Grand potential of free fermions on the kagome lattice with second neighbours at T = 1

The infinite kagome lattice with second neighbours has sites A, B and C in each cell (r₁,r₂). The bonds are A–B, A–B(−1,0), A–B(0,−1), A–B(−1,1), A–C, A–C(−1,0), A–C(0,−1), A–C(1,−1), B–C, B–C(1,0), B–C(0,−1), B–C(1,−1) and their translates, where a bare letter means cell 0. Spinless fermions hop with the one-particle matrix h, whose elements are −1 on every bond, with site energies 2 measured from the chemical potential. With Boltzmann's constant 1, bound W = 1 − T ln 2 − Ω, where Ω is the grand potential per site.

Bounds are rounded outwards (lower ones down, upper ones up), and the gaps between them come from the printed numbers.

Over h's eigenvalues ε, Ω = ⟨ε⟩/2 − T⟨ln 2cosh(ε/2T)⟩. So W is the mean of g(x) = ln cosh((1/2)√x) over the spectrum of x = h². As a sum of T ln(1 + x/ν²) over Matsubara frequencies ν, g has derivatives of alternating sign. The largest absolute row sum of h is 10, so x ≤ 100.

Summing the squares in a row of hᵏ gives the diagonal of h²ᵏ.
h²: 2² + 8×1² = 12; h⁴: 12² + 2×4² + 4×3² + 4×2² + 20×1² = 248; h⁶: 36² + 4×23² + 4×21² + 2×12² + 12×6² + 8×5² + 2×4² + 10×2² + 24×1² = 6192; h⁸: 248² + 2×134² + 4×99² + 4×52² + 4×48² + 4×32² + 4×31² + 2×20² + 8×12² + 20×11² + 8×9² + 6×8² + 8×6² + 12×3² + 6×2² + 24×1² = 170440.

For k = 0, 1, …, the moments mₖ = ⟨xᵏ⟩ begin 1, 12, 248, 6192, 170440, 4968352, 150327608, 4668544032. The means of (100 − x)xᵏ begin 88, 952, 18608, 448760, 12075648, 346507592.

A Gauss, Radau or Lobatto rule replaces the spectrum by a few weighted nodes with the same moments up to order K, fixing none, one or both ends of x's range as nodes. The others are the roots of a polynomial that is orthogonal under the weight which vanishes at those ends. The rule integrates a Hermite interpolant of g, whose remainder has one sign, so rules with a node at 0 give lower bounds and the others upper bounds.
K = 1: Lobatto gives (22/25) g(0) + (3/25) g(100), so W ≥ 0.516.
   Gauss gives g(12), so W ≤ 1.070.
K = 2: Radau gives (13/31) g(0) + (18/31) g(62/3), so W ≥ 0.923.
   Radau gives (968/981) g(119/11) + (13/981) g(100) ≈ 0.975 + 0.057, so W ≤ 1.032.
K = 3: Lobatto gives (457/1163) g(0) + 0.6054 g(2326/119) + (8/4787) g(100) ≈ 0 + 0.926 + 0.007, so W ≥ 0.933.
   Gauss, from the roots of 13x² − 402x + 1600, gives 0.6607 g(4.692) + 0.3393 g(26.23) ≈ 0.32931 + 0.63570, so W ≤ 0.966.
K = 4: Radau, from the roots of 400x² − 15927x + 122758, gives 0.2512 g(0) + 0.528142 g(10.4502) + 0.22068 g(29.367) ≈ 0 + 0.50801 + 0.44596, so W ≥ 0.9539.
   Radau, from the roots of 11425x² − 340251x + 1265029, gives 0.63785 g(4.3547) + 0.36196 g(25.427) + 0.00018919 g(100) ≈ 0.29801 + 0.66403 + 0.00081, so W ≤ 0.9629.
K = 5: Lobatto, from the roots of x² − 38.852x + 288.01, gives 0.2419 g(0) + 0.5234 g(9.973) + 0.2347 g(28.88) + 2.028×10⁻⁵ g(100) ≈ 0 + 0.4854 + 0.4690 + 0.0001, so W ≥ 0.9545.
   Gauss, from the roots of 15417x³ − 747362x² + 8859495x − 16430228, gives 0.4413 g(2.268) + 0.39878 g(15.107) + 0.159951 g(31.1013) ≈ 0.11481 + 0.50667 + 0.33575, so W ≤ 0.9573.

Gaps are relative to the last row's midpoint, W ≈ 0.956, and some odd K are skipped.
K | W ≥ | W ≤ | gap/W
6 | 0.95614 | 0.95703 | 0.093%
7 | 0.95619 | 0.95645 | 0.027%
8 | 0.956334 | 0.956427 | 0.0097%
10 | 0.9563527 | 0.9563623 | 0.0010%
12 | 0.95635507 | 0.95635607 | 0.00010%
13 | 0.95635514 | 0.95635551 | 3.9×10⁻⁵%
These rules and 20 exact moments took 0.2 s. The high-temperature series begins 3/2 − 31/24 + 43/20 − 72437/16128 ≈ −2.133, with growing terms from the second on. At K = 8, knowing only x ≤ 200 gives W ≤ 0.956437, and having no ceiling W ≤ 0.956449, which multiply the gap by 1.1 and 1.2.

Now reverse the hopping's sign on the A–C(−1,0) and B–C(1,0) bonds.
At A and B, h²: 2² + 8×1² = 12; h⁴: 12² + 6² + 5² + 3×4² + 3×3² + 2×2² + 20×1² = 308; h⁶: 52² + 37² + 33² + 2×31² + 29² + 23² + 2×16² + 13² + 11² + 2×10² + 4×9² + 2×8² + 3×7² + 2×6² + 2×5² + 5×4² + 2×3² + 8×2² + 21×1² = 10328.
At C, h²: 2² + 8×1² = 12; h⁴: 12² + 2×6² + 2×4² + 2×3² + 22×1² = 288; h⁶: 52² + 2×33² + 2×29² + 2×23² + 2×11² + 4×9² + 4×8² + 2×7² + 4×5² + 8×4² + 6×2² + 22×1² = 8816.
The moments become 1, 12, 904/3, 9824, 1081112/3, 42408416/3, …, first differing at m₂. With the same K for both models, it takes K = 4 to prove that this raises Ω, by W ≤ 0.9307 against the old bound, W ≥ 0.9539.